Building the Kantorovich potential of four electrons on 9 sites of a face-centred cubic lattice

A finite lattice model has four electrons, at most one per site. With coordinates in units of 1/√2, the sites are A (2,3,0), B (3,1,1), C (2,2,1), D (3,3,1), E (1,0,2), F (3,0,2), G (1,2,2), H (3,2,2), J (0,2,3). The screened pair energy 200 exp(−r/3)/r is rounded to w = 143, 88, 65, 51, 42, 31 at squared distances r² = 1, 2, 3, 4, 5, 7. The mean occupations are ρ = A 0.5, B 0.55, C 0.3, D 0.25, E 0.5, F 0.5, G 0.35, H 0.7, J 0.35. A plan is a mixture of configurations (lists of occupied sites) with these means, and V is the least mean repulsion of any plan. No quantum state with these occupations has less.

The pair energies are
   B   C   D  E   F   G   H   J
A 65 143 143 31  31  65  65  31
B    143  88 65 143  65 143  31
C        143 65  65 143 143  51
D            31  42  65 143  31
E                88  88  51  65
F                    51  88  31
G                        88 143
H                            42

Given any potential u on the sites, call a configuration's repulsion minus its sum of u its net energy. If c is the lowest of the 126 net energies, averaging gives V ≥ c + Σ u_i ρ_i. Start from the potential of ρ less the one unit of charge nearest the site (its own first), rounded: u = A 153, B 271, C 319, D 226, E 168, F 187, G 216, H 262, J 114. The lowest is CDFJ, with c = 363 − 319 − 226 − 187 − 114 = −483, so V ≥ −483 + 854.15 = 371.15.

If every lowest configuration has at most k electrons in a set S, but ρ(S) > k, raising u on S by δ gains δ(ρ(S) − k), until a fuller configuration ties. Each step scans many sets for an S with a large gain. It lists the configurations that are lowest, then one that ties with them soonest and its present net energy. A site written twice counts double, and is raised by 2δ.
1. S = ABFH has ρ = 2.25 but gets 1 from CDFJ. CFHJ has 2 there, at 420 − 319 − 187 − 262 − 114 = −462, so δ = 21. Now u = (174, 292, 319, 226, 168, 208, 216, 283, 114), c = −504, V ≥ 397.4.
2. S = ABF has ρ = 1.55 but gets 1 from CDFJ, CFHJ. ABEH has 2 there, at 420 − 174 − 292 − 168 − 283 = −497, so δ = 7. Now u = (181, 299, 319, 226, 168, 215, 216, 283, 114), c = −511, V ≥ 401.25.
3. S = BFG has ρ = 1.4 but gets 1 from ABEH, CDFJ, CFHJ. AFGH has 2 there, at 388 − 181 − 215 − 216 − 283 = −507, so δ = 4. Now u = (181, 303, 319, 226, 168, 219, 220, 283, 114), c = −515, V ≥ 402.85.
4. S = ABCEFGJ has ρ = 3.05 but gets 3 from ABEH, AFGH, BDEG, CDFJ, CFHJ. ABFG has 4 there, at 420 − 181 − 303 − 219 − 220 = −503, so δ = 12. Now u = (193, 315, 331, 226, 180, 231, 232, 283, 126), c = −551, V ≥ 403.45.
5. S = AEGJJ has ρ = 2.05 but gets 2 from ABEH, ABFG, AFGH, BDEG, CDFJ, CFHJ. AFHJ has 3 there, at 288 − 193 − 231 − 283 − 126 = −545, so δ = 6. Now u = (199, 315, 331, 226, 186, 231, 238, 283, 138), c = −563, V ≥ 403.75.

The lowest configurations can now be mixed into ρ, and such a plan attains the bound:
probability | configuration | repulsion | sum of u
0.3 | ABEH | 65 + 31 + 65 + 65 + 143 + 51 = 420 | 983
0.25 | CFHJ | 65 + 143 + 51 + 88 + 31 + 42 = 420 | 983
0.2 | BDEG | 88 + 65 + 65 + 31 + 65 + 88 = 402 | 965
0.1 | AFGH | 31 + 65 + 65 + 51 + 88 + 88 = 388 | 951
0.05 | ABFG | 65 + 31 + 65 + 143 + 65 + 51 = 420 | 983
0.05 | AFHJ | 31 + 65 + 31 + 88 + 31 + 42 = 288 | 851
0.05 | CDFJ | 143 + 65 + 51 + 42 + 31 + 31 = 363 | 926
Hence V = 0.3·420 + 0.25·420 + 0.2·402 + 0.1·388 + 0.05·420 + 0.05·288 + 0.05·363 = 403.75, which is 159.25 below the mean field, Σ_{i<j} w_ij ρ_i ρ_j ≈ 563. Relative to that 159.25, the gap was 20% initially, 4.0% after step 1, 0.57% after step 3 and 0.19% after step 4.

An error in the potential leaves the bound valid, at this price:
change | a lowest configuration | change in c | change in Σ u_i ρ_i | loss
u_H + 5 | ABEH | −5 | 3.5 | 1.5
u_H − 5 | ABFG | 0 | −3.5 | 3.5
u_A + 5 | ABEH | −5 | 2.5 | 2.5
u_A − 5 | BDEG | 0 | −2.5 | 2.5
u_F + 5 | ABFG | −5 | 2.5 | 2.5
u_F − 5 | ABEH | 0 | −2.5 | 2.5
u_J + 5 | AFHJ | −5 | 1.75 | 3.25
u_J − 5 | ABEH | 0 | −1.75 | 1.75